Four strictly correlated electrons in a dome-shaped cloud with a dome-shaped core

In continuous three-dimensional space, four electrons have a density ρ that is the sum of a part ∝ (1 − r²/4) for r < 2, holding 2, and a part ∝ (1 − r²/16)² for r < 4, holding 2. Pairs at distance d repel with w = 1/d. V is the least mean repulsion of any plan, a joint distribution of the 4 positions with density ρ.

Bounds on V are rounded outwards (lower ones down, upper ones up), and percentages come from the printed numbers.

A first bound uses only ∫r²ρ = 2·(12/7) + 2·(16/3) = 296/21. As Σ_{i<j} d² = 4Σ|r_i|² − |Σr_i|², the mean d² of the 6 pairs is at most (2/3)·(296/21) ≈ 9.40, and since w is falling and convex in d², V is at least 6 times w at that d²: V ≥ 1.95.

Upper bounds. The mean number N(r) within r is 1, 2, … at r = 1.17, 1.59, 2.22. Cut ρ into 1600 thin shells of equal weight, deal them into 400 equally likely configurations, optimize each one's angles and rotate it at random. Placing electrons at N(r) = t, 1 + t, 2 + t, … for 0 < t < 1 gives V ≤ 2.23807, the zigzag t, 2 − t, 2 + t, 4 − t gives 2.20929, and annealing the deal gives 2.20546 (3 s).

Lower bounds. Suppose w ≥ g = u(r) + u(r′) + Σ_{l≤L} K_l(r, r′) P_l(cos θ) at all radii and mutual angles θ, where each kernel K_l is positive semidefinite. Summed over all pairs and self-pairs, its term is a sum of squared multipole moments, which average at least those of ρ (zero for l > 0). So V ≥ 3∫ρu + ½∬ρρK₀ − ½Σ∫ρK_l(r, r). A semidefinite program finds g in 16 radial splines, and interval arithmetic checks it everywhere, lowering it slightly where needed. Gaps to the best plan are relative to its repulsion:
L | unknowns | V ≥ | gap | time | g at r = r′ = 1.6
0 | 136 | 1.86364 | 15% | 6 s | 0.312
1 | 272 | 2.20413 | 0.060% | 7 s | 0.431 + 0.145 cos θ
2 | 408 | no gain | 0.060% | 6 s | 0.432 + 0.147 cos θ
3 | 544 | 2.20414 | 0.060% | 8 s | 0.431 + 0.146 cos θ
Terms of g under 0.0005 in size are left out.

So 2.20414 ≤ V ≤ 2.20546. What follows is uncertified.

The bound's derivative approximates the Kantorovich potential v = δV/δρ; a trap −v would balance the repulsion. The last three columns are averages over the best plan, for an electron at r and for the count within r:
r | N(r) | ρ | v − v(3.2) | r² × outward force | distance to nearest neighbour | count's variance
0.65 | 0.20 | 0.16 | 0.835 | 0.14 | 2.2 | 0.16
0.97 | 0.61 | 0.14 | 0.719 | 0.37 | 2.1 | 0.24
1.2 | 1.06 | 0.12 | 0.627 | 0.58 | 2.1 | 0.16
1.3 | 1.29 | 0.11 | 0.587 | 0.68 | 2.1 | 0.28
1.5 | 1.78 | 0.089 | 0.508 | 0.88 | 2.1 | 0.68
1.7 | 2.28 | 0.063 | 0.432 | 1.07 | 2.2 | 0.73
1.9 | 2.67 | 0.034 | 0.358 | 1.26 | 2.3 | 0.48
2.2 | 2.98 | 0.016 | 0.261 | 1.52 | 2.3 | 0.09
2.6 | 3.37 | 0.011 | 0.143 | 1.82 | 2.8 | 0.23
3.2 | 3.83 | 0.0042 | 0 | 2.17 | 3.5 | 0.14

How closely the rounded series for g follow w at r = r′ = 1.6:
θ | w | L = 1 | L = 2 | L = 3
15° | 2.394 | 0.571 | 0.574 | 0.572
30° | 1.207 | 0.557 | 0.559 | 0.557
45° | 0.817 | 0.534 | 0.536 | 0.534
60° | 0.625 | 0.504 | 0.506 | 0.504
75° | 0.513 | 0.469 | 0.470 | 0.469
90° | 0.442 | 0.431 | 0.432 | 0.431
105° | 0.394 | 0.393 | 0.394 | 0.393
120° | 0.361 | 0.359 | 0.359 | 0.358
150° | 0.324 | 0.305 | 0.305 | 0.305
180° | 0.312 | 0.286 | 0.285 | 0.285

Each program's dual is a relaxed pair distribution. In any plan 4 + 2⟨Σ_{i<j} P_l(cos θ)⟩ is a mean square, but these distributions need to keep it nonnegative only for l ≤ L:
l | L = 1 | L = 2 | L = 3 | plan
1 | 0.1 | 0.1 | 0.1 | 0.1
2 | 0.3 | 0.3 | 0.3 | 0.2
3 | 8 | 8 | 8 | 8
4 | 4 | 4 | 4 | 4
5 | 1.3 | 1.2 | 1.3 | 1.1
6 | 5 | 5 | 5 | 5

Some of the plan's configurations, as radii and angles from the outermost, with their repulsion before rounding:
2.3 at 0°, 2.0 at 113°, 2.0 at 113°, 0.52 at 97°: repulsion 2.19
2.6 at 0°, 1.7 at 110°, 1.7 at 109°, 0.75 at 94°: repulsion 2.23
2.8 at 0°, 1.6 at 108°, 1.5 at 105°, 0.90 at 93°: repulsion 2.23
2.7 at 0°, 1.9 at 113°, 1.1 at 100°, 1.0 at 97°: repulsion 2.23
3.1 at 0°, 1.6 at 107°, 1.2 at 98°, 1.1 at 97°: repulsion 2.20